Replacing an exponential by a rational function for an exponential well in three dimensions

(a) A particle in three dimensions has H = −∇² + V with V = −2/r − 40e^(−r) (ħ²/2m = 1). E₀ is its lowest energy. Enclose E₀ using only rational arithmetic for the lower bound.
(b) As in (a), with V = −2/r − 80e^(−r).

Bounds are rounded outwards (lower ones down, upper ones up). Gaps and percentages come from the rounded numbers as printed.

(a) The ground state has no node, so work among radial states. Here ∇²ψ = ψ″ + 2ψ′/r, with weight r².

For real W(r), integrating ‖ψ′ + Wψ‖² by parts gives H = A†A + U, with A = d/dr + W and U = V + div W − W², where div W = W′ + 2W/r (it is enough to treat ψ that vanish near r = 0). As A†A ≥ 0, E₀ ≥ inf U, and a number lies under U if the difference can be written with no negative term. Cutting the series of e^r makes the well deeper, so V may be replaced by a rational function under it.

With V ≥ −2/r − 40/(1 + r) and W = (10r + 3)/(2(r + 1)),
  div W − W² = −(100r³ + 20r² − 57r − 12)/(4r(r + 1)²)
  r(r + 1)²(U + 103/4) = 3r³/4 + 9r²/2 − 4r + 1 = 4(r − 1/2)² + 3r³/4 + r²/2 ≥ 0
so E₀ ≥ −103/4 = −25.75.

With V ≥ −2/r − 40/(1 + r + r²/2) and W = 2(22r + 3)/(3(r² + 2r + 2)),
  div W − W² = −4(451r³ − 198r − 18)/(9r(r² + 2r + 2)²)
  (r² + 2r + 2)²(U + 118/5) = 118r⁴/5 + 462r³/5 − 4484r²/45 + 64r/5 + 32/5 = (r − 1/2)²(118r²/5 + 116r + 10/7) + (5687/630)(r − 9/11)² ≥ 0
so E₀ ≥ −118/5 = −23.6.

Upper bound. With the true V, ψ = e^(−ar) has ⟨H⟩ = a² − 2a − 40(2a/(2a + 1))³, least near a = 2.89. For a = 3, E₀ ≤ 9 − 6 − 40(6/7)³ = −7611/343 < −22.18.

So −23.60 ≤ E₀ ≤ −22.18, a gap of 17% of the kinetic energy (8.29). Numerically (uncertified) E₀ ≈ −22.670. On the same scale the lower bounds −25.75 and −23.60 miss it by 37% and 11%, and the upper by 5.9%.

(b) With V ≥ −2/r − 80/(1 + r) and W = (7r + 2)/(r + 1),
  div W − W² = −(49r³ + 14r² − 19r − 4)/(r(r + 1)²)
  r(r + 1)²(U + 163/3) = 16r³/3 + 38r²/3 − 32r/3 + 2 = (r − 1/3)²(16r/3 + 137/9) + (r − 5/9)² ≥ 0
so E₀ ≥ −163/3 > −54.34.

With V ≥ −2/r − 80/(1 + r + r²/2) and W = (172r + 17)/(8(r² + 2r + 2)),
  div W − W² = −(28208r³ + 344r² − 8239r − 544)/(64r(r² + 2r + 2)²)
  r(r² + 2r + 2)²(U + 201/4) = 201r⁵/4 + 199r⁴ − 827r³/4 + 485r²/8 − 401r/64 + 1/2 = (r − 2/5)²[(r − 1/8)²(201r/4 + 200) + 4141r²/80 + 3287r/128] + 673r³/6400 + 3199r²/8000 ≥ 0
so E₀ ≥ −201/4 = −50.25.

Upper bound. With the true V, ψ = e^(−ar) has ⟨H⟩ = a² − 2a − 80(2a/(2a + 1))³, least near a = 3.67. For a = 7/2, E₀ ≤ 49/4 − 7 − 80(7/8)³ = −1547/32 < −48.34.

So −50.25 ≤ E₀ ≤ −48.34, a gap of 14% of the kinetic energy (13.2). Numerically (uncertified) E₀ ≈ −49.382. On the same scale the lower bounds −54.34 and −50.25 miss it by 38% and 6.6%, and the upper by 7.9%.